Bound states of a waveguide junction with four leads

← A · ↑
· B C D
· ↓ · ↓

A to D are unit squares. Each arrow continues its row or column to infinity. With hard walls, bound the eigenvalues λₙ of −∇² below the continuum.

Bounds are rounded outwards (lower ones down, upper ones up). Gaps and binding energies come from the printed numbers.

The leads are 1 wide, so the continuum's edge is π² = 9.869604. Cutting off the leads and separating these pieces, with Neumann conditions on all sides that aren't entirely wall, can only lower any level that lies below the edge:

piece | size | hard on | levels/π²
A | 1×1 | right, top | (1/2)² + (1/2)² = 1/2; too high: (1/2)² + (3/2)² = 5/2
BCD | 3×1 | left, right | (1/3)² + 0 = 1/9; (2/3)² + 0 = 4/9; too high: 1 + 0 = 1

With three values below 1, at most three levels lie there. Hard walls around BCD give 10/9, too high to show binding.

Cut each lead off. A hard wall at the cut raises the levels. A Robin wall with the coefficient κ = √(t − ε), where t is that lead's threshold, can only lower any level that lies below the energy ε. With ε at the edge, finite elements (Lehmann–Goerisch from below, Ritz from above) bracket the count:

lead kept, in widths | Robin levels ≥ | hard levels ≤ | count | time
0 | 6.033, 6.714, 9.802, 15.09 | 9.407, 12.30 | 1 to 3 | 0.4 s
1/2 | 7.241, 7.828, 9.948 | 7.786, 8.827, 11.98 | 2 | 0.7 s
3/2 | 7.470, 8.162, 9.909 | 7.496, 8.231, 10.51 | 2 | 0.4 s

Putting ε at each level gives the lower bounds below, and trial tails that decay at the rate κ give the upper ones. Binding is the edge minus the upper bound.

n | κ | lower | upper | binding/edge | gap/binding
1 | 1.544 | 7.48208 | 7.48270 | 24.2% | 0.026%
2 | 1.293 | 8.19483 | 8.19502 | 17.0% | 0.011%

So exactly two levels lie below the edge. The maps give the trial probabilities in percent (uncertified), with the sign of ψ, or ± where both signs matter.

n = 1, with 13% in the leads:
13  ·  ·
39 18 17

n = 2, with 24% in the leads:
 −9   ·   ·
−16  ±7 +44